Casimir inequalities for the spin-½ Heisenberg J₁–J₂–J₃ chain

Each site n ∈ ℤ has a spin Sₙ of length ½ (ħ = 1), and

H = Σₙ [2 Sₙ·Sₙ₊₁ + 3 Sₙ·Sₙ₊₂ + 4 Sₙ·Sₙ₊₃].

Bound the ground-state energy per site, e, in exact rationals by adding angular momenta.

Bounds and percentage ranges are rounded outwards (lower ends down, upper ends up), but a fraction's decimal after ≈ is rounded to the nearest. The gap and percentages come from the printed bounds.

Averaged over n, let x = ⟨Sₙ·Sₙ₊₁⟩, y = ⟨Sₙ·Sₙ₊₂⟩ and z = ⟨Sₙ·Sₙ₊₃⟩, so that e = 2x + 3y + 4z. A block here is two groups of spins, with one coupling inside each and one between them. The pairs in a group of total length A add up to [A(A + 1) − Σs(s + 1)]/2, and groups of lengths A ≥ B have a scalar product in [−B(A + 1), AB]. A block's lowest level is a linear inequality on the means, and a linear program combines these.

Single bonds give x ≥ −3/4, y ≥ −3/4 and z ≥ −3/4, so e ≥ −3/2 − 9/4 − 3 = −27/4 = −6.75.

Blocks of three spins:
- With S₁ + S₃ of length 0 or 1, −2 S₂·(S₁ + S₃) + S₁·S₃ is at least 0 − 3/4 = −3/4 or −1 + 1/4 = −3/4, so −4x + y ≥ −3/4.
- (S₁ + S₂ + S₄)² ≥ 3/4 (spin ½ or more) puts its three pairs' sum at or above (3/4 − 3×3/4)/2, so x + y + z ≥ −3/4 (the last optimum had −9/4).
- S₄·(S₁ + S₇) ≥ −½×(1 + 1), so z ≥ −1/2 (was −3/4).
Then e = (1/5)(−4x + y) + (14/5)(x + y + z) + (6/5)z ≥ −3/20 − 21/10 − 3/5 = −57/20 = −2.85. An optimal point is x = 1/10, y = −7/20, z = −1/2.

Blocks of four spins:
- S₄·(S₁ + S₂ + S₇) ≥ −½×(3/2 + 1), so y + 2z ≥ −5/4 (was −27/20).
Then e = 2(x + y + z) + (y + 2z) ≥ −3/2 − 5/4 = −11/4 = −2.75. An optimal point is x = 0, y = −1/4, z = −1/2. Such blocks of five or six gain nothing in x, y and z alone.

Bring in the uncoupled p = ⟨Sₙ·Sₙ₊₄⟩, q = ⟨Sₙ·Sₙ₊₅⟩ and r = ⟨Sₙ·Sₙ₊₆⟩, which must cancel in the end:
- With S₁ + S₂ + S₅ + S₇ of length 0, 1 or 2, 4 S₄·(S₁ + S₂ + S₅ + S₇) + S₁·S₂ + S₁·S₅ + S₁·S₇ + S₂·S₅ + S₂·S₇ + S₅·S₇ is at least 0 − 3/2 = −3/2, −4 − 1/2 = −9/2 or −6 + 3/2 = −9/2, so 5x + 5y + 9z + p + q + r ≥ −9/2.
- With S₁ + S₂ + S₆ + S₇ of length 0, 1 or 2, 4 S₄·(S₁ + S₂ + S₆ + S₇) + S₁·S₂ + S₁·S₆ + S₁·S₇ + S₂·S₆ + S₂·S₇ + S₆·S₇ is at least 0 − 3/2 = −3/2, −4 − 1/2 = −9/2 or −6 + 3/2 = −9/2, so 2x + 8y + 8z + p + 2q + r ≥ −9/2.
- With S₁ + S₂ + S₃ + S₆ + S₇ of length ½, 3/2 or 5/2, 5 S₄·(S₁ + S₂ + S₃ + S₆ + S₇) + S₁·S₂ + S₁·S₃ + S₁·S₆ + S₁·S₇ + S₂·S₃ + S₂·S₆ + S₂·S₇ + S₃·S₆ + S₃·S₇ + S₆·S₇ is at least −15/4 − 3/2 = −21/4, −25/4 + 0 = −25/4 or −35/4 + 5/2 = −25/4, so 8x + 11y + 11z + 2p + 2q + r ≥ −25/4.
- With S₁ + S₂ + S₃ of length ½ or 3/2, −3 S₇·(S₁ + S₂ + S₃) + S₁·S₂ + S₁·S₃ + S₂·S₃ is at least −3/4 − 3/4 = −3/2 or −9/4 + 3/4 = −3/2, so 2x + y − 3p − 3q − 3r ≥ −3/2.
- With S₁ + S₂ of length 0 or 1, −2 S₇·(S₁ + S₂) + S₁·S₂ is at least 0 − 3/4 = −3/4 or −1 + 1/4 = −3/4, so x − 2q − 2r ≥ −3/4.
- (S₁ + S₄ + S₇)² ≥ 3/4 (spin ½ or more) puts its three pairs' sum at or above (3/4 − 3×3/4)/2, so 2z + r ≥ −3/4.
Then e = (47/273)(5x + 5y + 9z + p + q + r) + (50/273)(2x + 8y + 8z + p + 2q + r) + (1/21)(8x + 11y + 11z + 2p + 2q + r) + (41/273)(2x + y − 3p − 3q − 3r) + (25/273)(x − 2q − 2r) + (3/13)(2z + r) ≥ −141/182 − 75/91 − 25/84 − 41/182 − 25/364 − 9/52 = −2581/1092 ≈ −2.3636. An optimal point is x = 83/3276, y = −667/3276, z = −211/468, p = 67/1092, q = 773/3276, r = 71/468.

All two-group blocks of up to six among seven consecutive spins, with 6 unknowns, stay at −2581/1092. The uncoupled p, q and r were picked with hindsight, by trying subsets of the means in this program's certificate.

From above, take products of blocks in which two groups at full length are coupled to their least total spin. The projection theorem gives the moments, and a bond between blocks has their product. Periods of 1, 2, 3, 4 and 6 sites were searched.
- Single spins, repeated every six sites: point S₁, S₅, S₆ up and S₂, S₃, S₄ down. Then x = (−2×1/4 + 4×1/4)/6 = 1/12, y = (−4×1/4 + 2×1/4)/6 = −1/12 and z = −1/4, so e ≤ −13/12 ≈ −1.0833.
- Pairs, repeated every two sites: couple S₁ with S₄ to a singlet, so that ⟨S₁·S₄⟩ = −3/4. Then x = 0, y = 0 and z = (−3/4 + 0)/2 = −3/8, so e ≤ −3/2 = −1.5.
- Up to four spins, repeated every four sites: couple S₁ + S₆ (spin 1) with S₃ + S₄ (spin 1) to a singlet, so that, for example, ⟨S₁·S₃⟩ = −1/2. Then x = (3×0 + 1/4)/4 = 1/16, y = (−2×1/2 + 2×0)/4 = −1/4 and z = (−2×1/2 + 2×0)/4 = −1/4, so e ≤ −13/8 = −1.625.

Numerically, weighted clusters of 13 spins certify e ≥ −2.086 (5 s), and a matrix-product state of bond dimension 32 certifies e ≤ −1.985 (0.9 s). The gap between the rational bounds −2581/1092 and −13/8 is 0.739, about 37% of |e| ≈ 1.985. By the numerical bounds, the rational lower bound's own error is 37 to 52% of that gap.

The matrix-product state has x = 0.072, y = −0.223, z = −0.365, p = 0.018, q = 0.150 and r = 0.115 (uncertified). Its excess over −2581/1092, which includes its own error, is the sum of each inequality's slack times its multiplier:

inequality | slack | multiplier | product
5x + 5y + 9z + p + q + r ≥ −9/2 | 0.743 | 47/273 | 0.128
2x + 8y + 8z + p + 2q + r ≥ −9/2 | 0.373 | 50/273 | 0.068
8x + 11y + 11z + 2p + 2q + r ≥ −25/4 | 0.809 | 1/21 | 0.039
2x + y − 3p − 3q − 3r ≥ −3/2 | 0.572 | 41/273 | 0.086
x − 2q − 2r ≥ −3/4 | 0.292 | 25/273 | 0.027
2z + r ≥ −3/4 | 0.135 | 3/13 | 0.031

These products, from the rounded means, add up to 0.379.

With coupling J on the z bonds, e = 2x + 3y + Jz. Keep to coupled pairs. Other blocks then matter too, and give y ≥ −1/2, 2x + y ≥ −3/4, 5x + 4y + 2z ≥ −9/4, 4x + 3y + 2z ≥ −7/4, 2y + z ≥ −5/4 and y + z ≥ −3/4.

J | optimal x, y, z | e ≥
0 to 4/5 | −1/8, −1/2, 3/16 | −7/4 + (3/16)J
4/5 to 1 | 0, −1/2, −1/8 | −3/2 − (1/8)J
1 to 5/2 | 1/16, −1/2, −1/4 | −11/8 − (1/4)J
5/2 to 12 | 0, −1/4, −1/2 | −3/4 − (1/2)J